Quantum energy of scalar vibrations on a two-dimensional net with coordination 3, 4, 5 and 8 at T = 1/8

The infinite net has sites A to E in each cell (r₁,r₂). The bonds are A–B(−1,0), A–C, A–C(0,−1), A–D, A–D(0,−1), B–C, B–E, B–E(0,−1), C–C(0,1), C–D, C–E, C–E(0,−1) and their translates, where a bare letter means cell 0. Each site has one displacement u, with mass 1 and a pinning energy (1/2)u². Bonds have energy ½κ(u − u′)², with κ = 1 on every bond. With ħ and Boltzmann's constant 1, bound W, the excess of the quantum over the classical mean energy per mode.

Bounds are rounded outwards (lower ones down, upper ones up), and the gaps between them come from the printed numbers.

W is the mean of g = T(y coth y − 1), y = 4√x, over the eigenvalues x = ω² of D, the matrix of force constants. As a sum of 2Tx/(x + ν²) over Matsubara frequencies ν, g(x) has derivatives of alternating sign. The absolute entries of D map the site weights (1, 1, 2, 1, 1) to (13, 10, 28, 8, 11), at most 14 times as much, so x ≤ 14, and pinning gives x ≥ 1.

Summing the squares in a row of Dᵏ gives the diagonal of D²ᵏ.
At A, D²: 6² + 5×1² = 41; D⁴: 41² + 2×13² + 11² + 2×9² + 3×2² + 9×1² = 2323.
At B, D²: 5² + 4×1² = 29; D⁴: 29² + 12² + 11² + 2×9² + 2×2² + 9×1² = 1285.
At C, D²: 9² + 8×1² = 89; D⁴: 89² + 2×16² + 2×13² + 3×12² + 11² + 4×2² + 9×1² = 9349.
At D, D²: 4² + 3×1² = 19; D⁴: 19² + 11² + 2×9² + 2×2² + 7×1² = 659.
At E, D²: 5² + 4×1² = 29; D⁴: 29² + 2×12² + 2×9² + 3×2² + 8×1² = 1311.

For k = 0, 1, …, the moments mₖ = ⟨xᵏ⟩ begin 1, 29/5, 207/5, 337, 14927/5, 139919/5, 1363563/5, 13657813/5. The means of (14 − x)xᵏ begin 41/5, 199/5, 1213/5, 8663/5, 69059/5, 595303/5. Those of (x − 1)xᵏ begin 24/5, 178/5, 1478/5, 13242/5, 124992/5, 1223644/5, and with both factors 158/5, 1014/5, 1490, 60396/5.

A Gauss, Radau or Lobatto rule replaces the spectrum by a few weighted nodes with the same moments up to order K, fixing none, one or both ends of x's range as nodes. The others are the roots of a polynomial that is orthogonal under the weight which vanishes at those ends. The rule integrates a Hermite interpolant of g, whose remainder has one sign, so rules with a node at 1 give lower bounds and the others upper bounds.
K = 1: Lobatto gives (41/65) g(1) + (24/65) g(14) ≈ 0.2368 + 0.6446, so W ≥ 0.881.
   Gauss gives g(29/5), so W ≤ 1.080.
K = 2: Radau gives (97/385) g(1) + (288/385) g(89/12) ≈ 0.0946 + 0.9251, so W ≥ 1.019.
   Radau gives 0.89653 g(199/41) + (194/1875) g(14) ≈ 0.876 + 0.181, so W ≤ 1.057.
K = 3: Lobatto gives 0.1821 g(1) + 0.76926 g(507/79) + 0.048645 g(14) ≈ 0.068 + 0.878 + 0.085, so W ≥ 1.031.
   Gauss, from the roots of 97x² − 1211x + 3008, gives 0.5784 g(3.422) + 0.4216 g(9.063) ≈ 0.463 + 0.582, so W ≤ 1.045.
K = 4: Radau, from the roots of 947x² − 13681x + 43148, gives 0.09877 g(1) + 0.6078 g(4.652) + 0.29339 g(9.7951) ≈ 0.0371 + 0.5795 + 0.4224, so W ≥ 1.0390.
   Radau, from the roots of 2533x² − 28449x + 63142, gives 0.48520386 g(3.0450641) + 0.4961752 g(8.186282) + 0.0186209 g(14) ≈ 0.3626933 + 0.6477984 + 0.0325089, so W ≤ 1.0431.
K = 5: Lobatto, from the roots of 37226x² − 497067x + 1434761, gives 0.079912 g(1) + 0.554508 g(4.22040) + 0.357104 g(9.13228) + 0.008476 g(14) ≈ 0.029994 + 0.500266 + 0.494940 + 0.014798, so W ≥ 1.0399.
   Gauss, from the roots of 15020x³ − 282013x² + 1525619x − 2234992, gives 0.30341 g(2.3776) + 0.49516 g(6.0446) + 0.20143 g(10.354) ≈ 0.1960 + 0.5468 + 0.2989, so W ≤ 1.0417.
K = 6: Radau, from the roots of 488183x³ − 10070566x² + 62653331x − 113854819, gives 0.04720 g(1) + 0.37922 g(3.2377) + 0.40905 g(6.8038) + 0.164532 g(10.5871) ≈ 0.01772 + 0.29377 + 0.48235 + 0.24711, so W ≥ 1.04095.
   Radau, from the roots of 1688002x³ − 30080718x² + 153339277x − 210969915, gives 0.264767 g(2.22758) + 0.490952 g(5.63381) + 0.2414337 g(9.958923) + 0.0028472 g(14) ≈ 0.164490 + 0.521284 + 0.350776 + 0.004971, so W ≤ 1.04153.

Gaps are relative to the last row's midpoint, W ≈ 1.04, and some odd K are skipped.
K | W ≥ | W ≤ | gap/W
6 | 1.04095 | 1.04153 | 0.056%
7 | 1.04105 | 1.04131 | 0.025%
8 | 1.04115 | 1.04127 | 0.012%
10 | 1.041201 | 1.041222 | 0.0020%
12 | 1.0412087 | 1.0412127 | 0.00038%
14 | 1.04121014 | 1.04121101 | 8.4×10⁻⁵%
These rules and 20 exact moments took 0.1 s. The Wigner–Kirkwood series begins with about 3.867 − 29.44 + 365.2 − 5176 ≈ −4836, with growing terms. At K = 8, knowing only x ≤ 28 gives W ≤ 1.04129, and having no ceiling W ≤ 1.04131, which multiply the gap by 1.2 and 1.3. A floor of 0 in place of 1 gives W ≥ 1.04084, which multiplies it by 3.6.

Taking diagonal elements on E alone, with moments 1, 5, 29, 187, 1311, 9857, …, bounds its kinetic energy per coordinate: 0.54663093 ≤ ⟨p²/2m⟩ ≤ 0.54663122, where classically it is 1/16.